Ising model on the two-sublattice honeycomb lattice, with J₁, W and h

The infinite two-sublattice honeycomb lattice consists of the integer points (x, y) with x − y ≡ 1 (type A) or 2 (type B) mod 3, with metric R² = x² + xy + y². Each site has a spin σ = ±1, and H = Σ J σᵢσⱼ + Σ W σᵢσⱼσₖ − Σ h σᵢ, counting each pair once, with couplings labelled by symmetry class. W acts on every image of the triangle (1,0), (0,1), (0,2) (3/2 per site).

class | R² | example | pairs per site
1 | 1 | (1,0) to (0,1), A–B | 3/2

Bound the ground-state energy per site, E₀, for (J₁, W, h) = (4, 1, 14), (−4, 1, 1) and (−4, 1, 2).

With spatial averages M = ⟨σ⟩, C = ⟨σᵢσⱼ⟩ and T = ⟨σᵢσⱼσₖ⟩, the energy per site is E = (3/2)J₁C₁ + (3/2)WT − (1/2)hM_A − (1/2)hM_B. An inequality that holds in every state of a small cluster can be averaged over all the cluster's symmetry images. That makes it a linear constraint on these moments in any configuration, periodic or not. Below, a, b, c, … are the values on a cluster's sites, in order, and brackets give the classes of their pairs. Each step adds a constraint that the last optimum violates, and minimizes E again. The steps were picked from a wider search, with the final certificate known.

For (4, 1, 14), E = −7M_A − 7M_B + 6C₁ + (3/2)T. Term by term, E ≥ −43/2 at the moments (M_A, M_B, C₁, T) = (1, 1, −1, −1).
On the pair a (1,0), b (0,1) [types AB; in class 1], L₁ = ⟨(1−a)(1−b)⟩ = 1 − M_A − M_B + C₁ ≥ 0. It was −2 at the last optimum; now linear programming gives E ≥ −19/2 at (1, 1, 1, −1).
On the triangle a (1,0), b (0,1), c (0,2) [types ABA], add these lines, whose means follow the arrows:
  −(a + c) → −2M_A
  −(ab + bc) → −2C₁
  2abc → 2T
Over 2³ states the least sum is −2, so L₂ = 1 − M_A − C₁ + T ≥ 0. It was −2; now E ≥ −17/2 at (0, 1, 0, −1).
On the centred triangle a (1,0), b (−1,1), c (0,1), d (0,2) [types AABA], add:
  −c → −M_B
  abc + acd + bcd → 3T
Over 2⁴ states the least sum is −2, so L₃ = 2 − M_B + 3T ≥ 0. It was −2; now E ≥ −47/6 at (1/3, 1, 1/3, −1/3).
The certificate is E + 47/6 = (13/2)L₁ + (1/2)L₂ + (1/3)L₃ + (1/6)(1 − M_B), in which no term is negative. From above, a search of periodic cells suggests σ = −1 only at (1,0), with periods (3,0), (0,3) (6-site √3×√3 cell). Per cell 3 of 9 pairs are antiparallel, which matches the optimum, so E₀ = −47/6.
Relative to the ordering energy (a uniformly random configuration’s energy minus this one’s), 47/6, the gap went 174%, 21%, 8.5%, 0, and dropping one constraint reopens it to 162% (L₁), 8.5% (L₂) or 8.5% (L₃). For general couplings the multipliers are (3J₁ + h)/4 on L₁, (h − 3J₁)/4 on L₂, (3J₁ + 6W − h)/12 on L₃ and (2h − 6J₁ − 3W)/6 on (1 − M_B). Varying h alone, the proof holds for 27/2 ≤ h ≤ 18. Below 27/2 the structure is beaten by σ = +1 on type A and σ = −1 on type B, with moments (1, −1, −1, −1). Above 18 it is beaten by σ = +1 everywhere, with moments (1, 1, 1, 1).

For (−4, 1, 1), E = −(1/2)M_A − (1/2)M_B − 6C₁ + (3/2)T. With L₁ to L₃, E ≥ −41/6 at (−1/3, 1, 1, −1/3).
On the sites of L₁, L₄ = ⟨(1+a)(1−b)⟩ = 1 + M_A − M_B − C₁ ≥ 0. It was −4/3; now E ≥ −13/2 at (−1, −1, 1, −1).
The certificate is E + 13/2 = L₂ + (1/2)L₄ + (9/2)(1 − C₁) + (1/2)(1 + T). Take σ = −1 everywhere. Per cell 0 of 3 pairs are antiparallel, which matches the optimum, so E₀ = −13/2.
Relative to the ordering energy, 13/2, the gap went 5.1%, 0, and dropping one constraint reopens it to 15% (L₂) or 5.1% (L₄). As M_B = −1 − L₂ − L₄ + 2(1 − C₁) + (1 + T), and M_B ≥ −1 always, any configuration within ε of E₀ has −1 ≤ M_B ≤ −1 + 2ε.

For (−4, 1, 2), E = −M_A − M_B − 6C₁ + (3/2)T. With L₁ to L₄, E ≥ −13/2 at (1, 1, 1, 1).
The certificate is E + 13/2 = (3/2)L₂ + (1/2)L₄ + (1/2)(1 − M_B) + 4(1 − C₁). Take σ = +1 everywhere. Per cell 0 of 3 pairs are antiparallel, which matches the optimum, so E₀ = −13/2.
Relative to the ordering energy, 13/2, dropping one constraint reopens the gap to 31% (L₂) or 10% (L₄). For general couplings the multipliers are 3W/2 on L₂, (3W − h)/2 on L₄, (2h − 3W)/2 on (1 − M_B) and (h − 3J₁ − 6W)/2 on (1 − C₁). Varying h alone, the proof holds for 3/2 ≤ h ≤ 3. Below 3/2 the structure is beaten by σ = −1 everywhere, with moments (−1, −1, 1, −1).

The searches whose results were kept took 0.5 s.